Is there a bond in the 11lφ state of OH⁸⁺?

An electron in ℝ³ has H = −½Δ − 8/r_A − 1/r_B in atomic units, with A and B fixed R apart. In ξ = (r_A+r_B)/R and η = (r_B−r_A)/R, the level that becomes 11l in the united atom, 11lφ, has axial angular momentum m = 3, 2 nodes in ξ and 5 nodes in η. With its energy E(R), does W = E + 8/R have a well, or dip under its limit at infinite R?

Bounds are rounded outwards (lower ones down, upper ones up), with distances after "good to" rounded up. The percentage and the limit on t come from the printed numbers, and are rounded down.

The levels 6fφ, 7gφ, … differ only in η nodes and never cross. At large R the first 5 go to A's n = 6 to 10, so 11lφ ends at −32/121 on A, with n = 11 and parabolic numbers n₁ = 2, n₂ = 5. There W ≈ −32/121 + 7/R − 99/(16R²) + 3993/(64R³) (uncertified), which repels at long range through the charges 1 and 7 of the fragments.

With E = −2p²/R², 2r_Ar_B(H−E) is the sum of X = −∂(ξ²−1)∂ + 9/(ξ²−1) + p²(ξ²−1) − 9Rξ on ξ > 1 and Y = −∂(1−η²)∂ + 9/(1−η²) + p²(1−η²) − 7Rη on |η| < 1. X's third eigenvalue α and Y's sixth β grow with p and cancel at the level, so 11lφ lies above a trial energy exactly when α + β > 0 there. On Laguerre and Legendre series, X and Y are diagonal plus a sum of squares. Dropping the squares beyond a cut gives exact floors under α and β, and zeroing the coefficients beyond it gives ceilings. At R = 120, cuts at N Laguerre and L Legendre terms give:
N | L | W ≥ | W ≤ | above −32/121?
4 | 27 | −0.3848 | −0.1745 | undecided
4 | 30 | −0.2828 | −0.1912 | undecided
4 | 33 | −0.2227 | −0.2014 | yes
4 | 36 | −0.2114 | −0.2055 | yes
4 | 39 | −0.2074 | −0.2064 | yes
5 | 42 | −0.2066 | −0.2065 | yes

By the virial theorem the product RE falls as R grows, with slope −⟨−½Δ⟩. So a floor under E at R keeps W ≥ −32/121 inwards as far as (RE + 8)/(−32/121). From R = 120:
E(120) ≥ −0.274, so RW ≥ 120×(−0.274) + 8 = −24.88, good to 95.
E(95) ≥ −0.276, so RW ≥ 95×(−0.276) + 8 = −18.22, good to 69.
E(69) ≥ −0.281, so RW ≥ 69×(−0.281) + 8 = −11.389, good to 44.
E(44) ≥ −0.29, so RW ≥ 44×(−0.29) + 8 = −4.76, good to 18.
E(18) ≥ −0.323, so RW ≥ 18×(−0.323) + 8 = 2.186, which isn't negative.
These 5 steps (60 ms) prove W ≥ −32/121 for all R ≤ 120. They exclude neither a well above −32/121 nor one beyond 120. The 7/R alone would allow steps of 7/(32/121) ≈ 26.5; the first is 25, and the shortest but the last 25.

At R = 120, E ≤ −0.27318 lies at least 0.00871 under −32/121, which is at least 13% of the repulsion 8/120. Multiplying both charges by t and dividing R by t multiplies E by t² and the repulsion by t³, so 11lφ would dip under its limit for t < 0.13.